Charge transfer with five strictly correlated electrons on 10 sites of a triangular lattice

A finite lattice model has five electrons, at most two per site. Along two unit vectors at 60°, the sites are A (1,0), B (2,0), C (0,1), D (1,1), E (0,2), F (4,0), G (5,0), H (4,1), J (5,1), K (6,1):

   A B   F G
  C D     H J K
   E

The Coulomb pair energy 36/r is rounded to w = 36, 21, 18, 14, 12, 10, 10, 9, 8, 8, 7, 6, 6 at squared distances r² = 1, 3, 4, 7, 9, 12, 13, 16, 19, 21, 25, 31, 36. A pair on one site has w = 50. For 0 ≤ x ≤ 0.8 the mean occupations are ρ = A 0.6, B 0.8 − x, C 0.6, D 1.8 − x, E 0.6, F 0.2, G x, H 0.2, J x, K 0.2. A plan is a mixture of configurations (lists of occupied sites) with these means, and V(x) is the least mean repulsion of any plan.

The pair energies are
   A  B  C  D  E  F  G  H  J  K
A 50 36 36 36 21 12  9 10  8  6
B    50 21 36 18 18 12 14 10  8
C       50 36 36 10  8  9  7  6
D          50 36 14 10 12  9  7
E             50 10  8 10  8  6
F                50 36 36 21 14
G                   50 36 36 21
H                      50 36 18
J                         50 36
K                            50

Lower bounds. For a potential u on the sites, let c be the least of repulsion minus summed u over the 1452 configurations. Averaging over a plan gives V(x) ≥ c + Σ u_i ρ_i(x), a line of slope u_G + u_J − u_B − u_D. Each u below is optimal at the stated x, and a configuration that attains c is in brackets.
1. At x = 0, u = (112, 101, 102, 131, 88, 25, 12, 19, 7, 0) has c = 312 − 534 = −222 (ABCDE) and Σuρ = 506.6 − 213x, so V ≥ 284.6 − 213x.
2. At x = 0.8, u = (39, 28, 49, 55, 35, 20, 26, 28, 21, 0) has c = 189 − 184 = 5 (ACDFJ) and Σuρ = 204.8 − 36x, so V ≥ 209.8 − 36x.
3. Lines 1 and 2 cross at x ≈ 0.42, where u = (75, 62, 74, 92, 60, 19, 24, 26, 20, 0) has c = 222 − 313 = −91 (ABDEG) and Σuρ = 349.6 − 110x, so V ≥ 258.6 − 110x.
4. Lines 1 and 3 cross at x ≈ 0.25, where u = (85, 73, 84, 103, 70, 25, 12, 19, 8, 0) has c = 222 − 343 = −121 (ABDEG) and Σuρ = 396 − 156x, so V ≥ 275 − 156x.
5. Lines 2 and 3 cross at x ≈ 0.66, where u = (62, 51, 72, 78, 58, 20, 26, 28, 21, 0) has c = 205 − 269 = −64 (ABCEG) and Σuρ = 306 − 82x, so V ≥ 242 − 82x.
6. Lines 1 and 4 cross at x ≈ 0.17, where u = (103, 92, 102, 122, 88, 25, 12, 19, 7, 0) has c = 312 − 507 = −195 (ABCDE) and Σuρ = 477.8 − 195x, so V ≥ 282.8 − 195x.
7. Lines 3 and 4 cross at x ≈ 0.36, where u = (80, 67, 79, 97, 64, 23, 16, 22, 12, 0) has c = 222 − 324 = −102 (ABDEG) and Σuρ = 371 − 136x, so V ≥ 269 − 136x.
8. Lines 3 and 5 cross at x ≈ 0.59, where u = (76, 62, 75, 92, 61, 19, 25, 27, 21, 0) has c = 236 − 330 = −94 (AADEG) and Σuρ = 351.6 − 108x, so V ≥ 257.6 − 108x.

Upper bounds. At both ends, and wherever the highest line changes, a plan attains it:
x = 0: 0.2 ABCDE + 0.2 ABDDE + 0.2 ADDEF + 0.2 BCDDH + 0.2 BCDDK costs 0.2·312 + 0.2·341 + 0.2·265 + 0.2·262 + 0.2·243 = 284.6.
Lines 1 and 6, x = 1.8/18 = 0.1: 0.2 ABCDE + 0.2 ADDEF + 0.2 BCDDK + 0.1 ABDEH + 0.1 ADDEH + 0.1 BCDDG + 0.1 BCDDJ costs 0.2·312 + 0.2·265 + 0.2·243 + 0.1·229 + 0.1·259 + 0.1·255 + 0.1·250 = 263.3.
Lines 6 and 4, x = 7.8/39 = 0.2: 0.2 ABDEK + 0.2 ACDDH + 0.2 ADDEF + 0.2 BCDDJ + 0.2 BCDEG costs 0.2·210 + 0.2·273 + 0.2·265 + 0.2·250 + 0.2·221 = 243.8.
Lines 4 and 7, x = 6/20 = 0.3: 0.3 ABDEJ + 0.2 ACDDH + 0.2 BCDEG + 0.2 CDDFK + 0.1 ADDEG costs 0.3·218 + 0.2·273 + 0.2·221 + 0.2·194 + 0.1·252 = 228.2.
Lines 7 and 3, x = 10.4/26 = 0.4: 0.2 ABDEJ + 0.2 ACDHK + 0.2 ADDEG + 0.2 BCDEG + 0.2 CDDFJ costs 0.2·218 + 0.2·176 + 0.2·252 + 0.2·221 + 0.2·206 = 214.6.
Lines 3 and 8, x = 1/2 = 0.5: 0.2 ACDHK + 0.2 ADEFJ + 0.2 BCDEG + 0.2 CDDGJ + 0.1 ABDEJ + 0.1 ADDEG costs 0.2·176 + 0.2·175 + 0.2·221 + 0.2·211 + 0.1·218 + 0.1·252 = 203.6.
Lines 8 and 5, x = 15.6/26 = 0.6: 0.2 ACDHK + 0.2 ADEFJ + 0.2 ADEGJ + 0.2 BCDEG + 0.2 CDDGJ costs 0.2·176 + 0.2·175 + 0.2·181 + 0.2·221 + 0.2·211 = 192.8.
Lines 5 and 2, x = 32.2/46 = 0.7: 0.3 CDDGJ + 0.1 ACDGH + 0.1 ACEFJ + 0.1 ADEFJ + 0.1 ADEGJ + 0.1 ADEGK + 0.1 ADEHK + 0.1 BCEGJ costs 0.3·211 + 0.1·202 + 0.1·169 + 0.1·175 + 0.1·181 + 0.1·160 + 0.1·162 + 0.1·164 = 184.6.
x = 0.8: 0.4 ADEGJ + 0.2 ACEFJ + 0.2 CDDGJ + 0.2 CDGHK costs 0.4·181 + 0.2·169 + 0.2·211 + 0.2·163 = 181.
Mixing neighbouring plans attains it in between, so V is exact throughout. Its greatest sag below its end-to-end chord is 18.2, and relative to that the largest gap was 96% with 2 lines, 26% with 3, 10% with 4, 6.8% with 5, 6.2% with 6 and 1.0% with 7.

At a kink two potentials are optimal, so their difference stops a combination of counts n from fluctuating:
x | slope | in every optimal plan
0.1 | −213 → −195 | n(ABD) = 3
0.2 | −195 → −156 | n(J) − 18n(ACE) − 19n(BD) = −74, and also n(ACEJ) = 2
0.3 | −156 → −136 | 10n(GJ) + 9n(H) + 6n(K) + 4n(F) + n(AC) = 11, and also n(FGHJ) = 1
0.4 | −136 → −110 | 13n(GJ) + 9n(H) + 5n(K) + n(EF) = 14, and also n(GHJ) = 1
0.5 | −110 → −108 | n(BDFK) = 2
0.6 | −108 → −82 | 15n(AD) + 12n(B) + 4n(CE) + n(JK) = 35, and also n(ABD) = 2
0.7 | −82 → −36 | n(FGHJK) = 2
For any bias b between −82 and −36, V(x) − bx is least at x = 0.7.